Temple–Kato bounds from the top down for a sextic potential in two dimensions

(a) A particle in two dimensions has H = −∇² + V with V = 2r⁶ + r⁴/4 + r² (ħ²/2m = 1). E₀ < E₁ < … are its levels with angular momentum ℓ = 1. Starting from a crude lower bound on E₂, enclose E₁ and then E₀.
(b) As in (a), with V = 2r⁶ + 2r⁴ + r².

Bounds are rounded outwards (lower ones down, upper ones up), and energy variances are rounded up. Gaps and percentages come from the rounded numbers as printed.

(a) Writing ψ = re^(iθ)f(r) makes f a radial function in 4 dimensions, with ∇²f = f″ + 3f′/r and weight r³.

The harmonic potential V₀ = 16r² has levels eₙ = 4(4n + 4). Since
  V − V₀ + 61/4 = 2r⁶ + r⁴/4 − 15r² + 61/4 = (r² − 3/2)²(2r² + 4) + (9/4)(r² − 5/3)² ≥ 0
min–max gives E₂ ≥ 48 − 61/4 = 131/4.

Write η for a state's mean energy and σ² for its variance. For χ = (r² − 1/2)φ with φ = e^(−2r²), (H − 23)χ = (2r⁸ − 3r⁶/4 − 121r⁴/8 + 33r²/2 − 9/2)φ. Averaging over the normalized φ², ⟨rⁿ⁺²⟩/⟨rⁿ⟩ = (n + 4)/8, so ⟨r²⟩ = 1/2, ⟨r⁴⟩ = 3/8, ⟨r⁶⟩ = 3/8, ⟨r⁸⟩ = 15/32, ⟨r¹⁰⟩ = 45/64, ⟨r¹²⟩ = 315/256, ⟨r¹⁴⟩ = 315/128 and ⟨r¹⁶⟩ = 2835/512. Then
  ‖χ‖² = ⟨r⁴ − r² + 1/4⟩ = 3/8 − 1/2 + 1/4 = 1/8
  (χ, (H − 23)χ) = ⟨2r¹⁰ − 7r⁸/4 − 59r⁶/4 + 385r⁴/16 − 51r²/4 + 9/4⟩ = 45/32 − 105/128 − 177/32 + 1155/128 − 51/8 + 9/4 = −3/64
  ‖(H − 23)χ‖² = ⟨4r¹⁶ − 3r¹⁴ − 959r¹²/16 + 1419r¹⁰/16 + 11905r⁸/64 − 3939r⁶/8 + 3267r⁴/8 − 297r²/2 + 81/4⟩ = 2835/128 − 945/128 − 302085/4096 + 63855/1024 + 178575/2048 − 11817/64 + 9801/64 − 297/4 + 81/4 = 20757/4096
so η₁ = 23 + (−3/64)/(1/8) = 181/8 and σ₁² = (20757/4096)/(1/8) − (3/8)² = 20685/512. As (H − E₁)(H − 131/4) ≥ 0, E₁ ≥ 181/8 − (20685/512)/(131/4 − 181/8) = 32201/1728 > 18.63.

Now E₁ ≥ 37/2 serves in Temple's inequality for the lowest level. For f = (1 + r²)φ with φ = e^(−2r²), (H − 8)f = (2r⁸ + 9r⁶/4 − 59r⁴/4 + 9r²)φ. With the same moments,
  ‖f‖² = ⟨r⁴ + 2r² + 1⟩ = 3/8 + 1 + 1 = 19/8
  (f, (H − 8)f) = ⟨2r¹⁰ + 17r⁸/4 − 25r⁶/2 − 23r⁴/4 + 9r²⟩ = 45/32 + 255/128 − 75/16 − 69/32 + 9/2 = 135/128
  ‖(H − 8)f‖² = ⟨4r¹⁶ + 9r¹⁴ − 863r¹²/16 − 243r¹⁰/8 + 4129r⁸/16 − 531r⁶/2 + 81r⁴⟩ = 2835/128 + 2835/128 − 271845/4096 − 10935/512 + 61935/512 − 1593/16 + 243/8 = 34203/4096
so η = 8 + (135/128)/(19/8) = 2567/304 and σ² = (34203/4096)/(19/8) − (135/304)² < 3.32. Thus E₀ ≥ 2567/304 − 3.32/(37/2 − 2567/304) > 8.11.

Since E₀ ≤ 2567/304, also (H − 2567/304)(H − E₁) ≥ 0, and χ gives Kato's E₁ ≤ 181/8 + (20685/512)/(181/8 − 2567/304) < 25.48.

So 8.11 ≤ E₀ ≤ 8.45, a gap of 4.1% of the height above the bottom of the well. Numerically (uncertified) E₀ ≈ 8.383. On the same scale the lower bound misses it by 3.3%, and the upper by 0.80%. The interval 18.63 ≤ E₁ ≤ 25.48, around the numerical 22.781, is 48% of the numerical spacing. Note that η₁ ≈ 22.625 lies below E₁, so it is no upper bound.

(b) The harmonic potential V₀ = 16r² has levels eₙ = 4(4n + 4). Since
  V − V₀ + 12 = 2r⁶ + 2r⁴ − 15r² + 12 = 2r²(r² − 3/2)² + 8(r² − 39/32)² + 15/128 ≥ 0
min–max gives E₂ ≥ 48 − 12 = 36.

For χ = (r² − 1/2)φ with φ = e^(−2r²), (H − 25)χ = (2r⁸ + r⁶ − 16r⁴ + 29r²/2 − 7/2)φ. Averaging over the normalized φ², ⟨rⁿ⁺²⟩/⟨rⁿ⟩ = (n + 4)/8, so ⟨r²⟩ = 1/2, ⟨r⁴⟩ = 3/8, ⟨r⁶⟩ = 3/8, ⟨r⁸⟩ = 15/32, ⟨r¹⁰⟩ = 45/64, ⟨r¹²⟩ = 315/256, ⟨r¹⁴⟩ = 315/128 and ⟨r¹⁶⟩ = 2835/512. Then
  ‖χ‖² = ⟨r⁴ − r² + 1/4⟩ = 3/8 − 1/2 + 1/4 = 1/8
  (χ, (H − 25)χ) = ⟨2r¹⁰ − 33r⁶/2 + 45r⁴/2 − 43r²/4 + 7/4⟩ = 45/32 − 99/16 + 135/16 − 43/8 + 7/4 = 1/32
  ‖(H − 25)χ‖² = ⟨4r¹⁶ + 4r¹⁴ − 63r¹² + 26r¹⁰ + 271r⁸ − 471r⁶ + 1289r⁴/4 − 203r²/2 + 49/4⟩ = 2835/128 + 315/32 − 19845/256 + 585/32 + 4065/32 − 1413/8 + 3867/32 − 203/4 + 49/4 = 1409/256
so η₁ = 25 + (1/32)/(1/8) = 101/4 and σ₁² = (1409/256)/(1/8) − (1/4)² = 1407/32. As (H − E₁)(H − 36) ≥ 0, E₁ ≥ 101/4 − (1407/32)/(36 − 101/4) = 7279/344 > 21.15.

Now E₁ ≥ 21 serves in Temple's inequality for the lowest level. For f = φ = e^(−5r²/3), (H − 40/3)f = (2r⁶ + 2r⁴ − 91r²/9)φ. Averaging over the normalized φ², ⟨rⁿ⁺²⟩/⟨rⁿ⟩ = 3(n + 4)/20, so ⟨r²⟩ = 3/5, ⟨r⁴⟩ = 27/50, ⟨r⁶⟩ = 81/125, ⟨r⁸⟩ = 243/250, ⟨r¹⁰⟩ = 2187/1250 and ⟨r¹²⟩ = 45927/12500. Then
  (f, (H − 40/3)f) = ⟨2r⁶ + 2r⁴ − 91r²/9⟩ = 162/125 + 27/25 − 91/15 = −1384/375
  ‖(H − 40/3)f‖² = ⟨4r¹² + 8r¹⁰ − 328r⁸/9 − 364r⁶/9 + 8281r⁴/81⟩ = 45927/3125 + 8748/625 − 4428/125 − 3276/125 + 8281/150 = 417527/18750
so η = 40/3 − 1384/375 = 3616/375 and σ² = 417527/18750 − (1384/375)² < 8.65. Thus E₀ ≥ 3616/375 − 8.65/(21 − 3616/375) > 8.88.

Since E₀ ≤ 3616/375, also (H − 3616/375)(H − E₁) ≥ 0, and χ gives Kato's E₁ ≤ 101/4 + (1407/32)/(101/4 − 3616/375) < 28.07.

So 8.88 ≤ E₀ ≤ 9.65, a gap of 8.1% of the height above the bottom of the well. Numerically (uncertified) E₀ ≈ 9.448. On the same scale the lower bound misses it by 6.0%, and the upper by 2.1%. The interval 21.15 ≤ E₁ ≤ 28.07, around the numerical 25.102, is 44% of the numerical spacing.